A ring of 26 squares around 1/6 of a flux quantum

A · · B · · ·
C D E F G H ·
I ○ ○ ○ J K L
M ○ N O P Q R
S ○ T U V · ·
W X Y Z · · ·

A flux f = 1/6 threads the hole ○, and the lettered unit squares are field-free, with Neumann walls. Bound the lowest eigenvalue λ₁ of the continuum magnetic Laplacian.

Bounds, including those on the difference between two levels, are rounded outwards (lower ones down, upper ones up). Gaps and that difference come from the printed bounds.

For an upper bound, let ψ have constant modulus, and let its phase change only across the strips from the hole to the outside: D, E, I, M, S and X of length 1; BF of length 2; JKL, NTY, OUZ and TUV of length 3; NOPQR of length 5. They cross at right angles in N, O, T and U, and add like resistors, to Σ1/length = 241/30, so λ₁ ≤ (π/3)²/(26×241/30) ≤ 0.00526.

From below, split ψ into its means on the squares and a remainder, which costs at least π². That gives 1/λ₁ ≤ 1/a + 1/π², where a is the lowest level of the squares' graph Laplacian, with the phase π/3 on WX. Less 0.0032, that matrix has these Gaussian pivots:

square | neighbours | diagonal | pivot
A | C | 0.9968 | 0.997
B | F | 0.9968 | 0.997
C | A D I | 2.9968 | 1.994
D | C E | 1.9968 | 1.495
E | D F | 1.9968 | 1.328
F | B E G | 2.9968 | 1.241
G | F H J | 2.9968 | 2.191
H | G K | 1.9968 | 1.540
I | C M | 1.9968 | 1.166
J | G K P | 2.9968 | 2.393
K | H J L Q | 3.9968 | 2.635
L | K R | 1.9968 | 1.617
M | I S | 1.9968 | 1.129
N | O T | 1.9968 | 1.997
O | N P U | 2.9968 | 2.496
P | J O Q V | 3.9968 | 3.035
Q | K P R | 2.9968 | 2.004
R | L Q | 1.9968 | 0.543
S | M W | 1.9968 | 1.098
T | N U Y | 2.9968 | 2.371
U | O T V Z | 3.9968 | 2.843
V | P U | 1.9968 | 0.798
W | S X | 1.9968 | 1.077
X | W Y | 1.9968 | 1.068
Y | T X Z | 2.9968 | 1.394
Z | U Y | 1.9968 | 4.0×10⁻⁵

All 26 are positive, so a > 0.0032 and λ₁ ≥ 0.00319. On Crouzeix–Raviart triangles of diameter h:

h | edges | Liu's bound | linear Ritz | gap/Ritz | time
1 | 176 | 0.00344 | 0.00412 | 17% | 20 ms
1/2 | 664 | 0.00361 | 0.00390 | 7.4% | 40 ms
1/4 | 2576 | 0.00369 | 0.00381 | 3.1% | 90 ms
1/8 | 10144 | 0.003727 | 0.003771 | 1.2% | 0.6 s

Given Liu's bound on a higher level, Lehmann–Goerisch with quartic elements encloses two.

f | graph bound | given | λ₁ | λ₂ | strips' bound
1/16 | 0.000453 | λ₃ ≥ 0.181 | 0.0005330 to 0.0005331 | 0.1190 to 0.1191 | 15π²/200512 ≤ 0.000739
1/8 | 0.00180 | λ₃ ≥ 0.192 | 0.002121 to 0.002122 | 0.1093 to 0.1094 | 15π²/50128 ≤ 0.00296
1/6 | 0.00319 | λ₃ ≥ 0.202 | 0.003748 to 0.003749 | 0.1017 to 0.1018 | 5π²/9399 ≤ 0.00526
1/4 | 0.00706 | λ₃ ≥ 0.223 | 0.008266 to 0.008268 | 0.08612 to 0.08613 | 15π²/12532 ≤ 0.0119
3/8 | 0.0147 | λ₃ ≥ 0.253 | 0.01727 to 0.01728 | 0.06554 to 0.06555 | 135π²/50128 ≤ 0.0266
7/16 | 0.0184 | λ₃ ≥ 0.264 | 0.02147 to 0.02148 | 0.05836 to 0.05837 | 735π²/200512 ≤ 0.0362
1/2 | 0.0201 | λ₃ ≥ 0.269 | 0.02333 to 0.02334 | 0.05549 to 0.05551 | 15π²/3133 ≤ 0.0473

At f = 1/2 they avoid crossing by 0.0321 to 0.0322, and the lower quartic state has these probabilities, in percent and uncertified:

0.6   ·   · 3.9   ·   ·   ·
0.4 1.1 2.4 3.8 5.0 5.7   ·
0.1   ○   ○   ○ 5.6 5.9 6.2
0.1   ○ 5.3 5.5 5.8 6.1 6.3
0.8   ○ 4.9 5.3 5.7   ·   ·
1.6 2.8 4.2 4.9   ·   ·   ·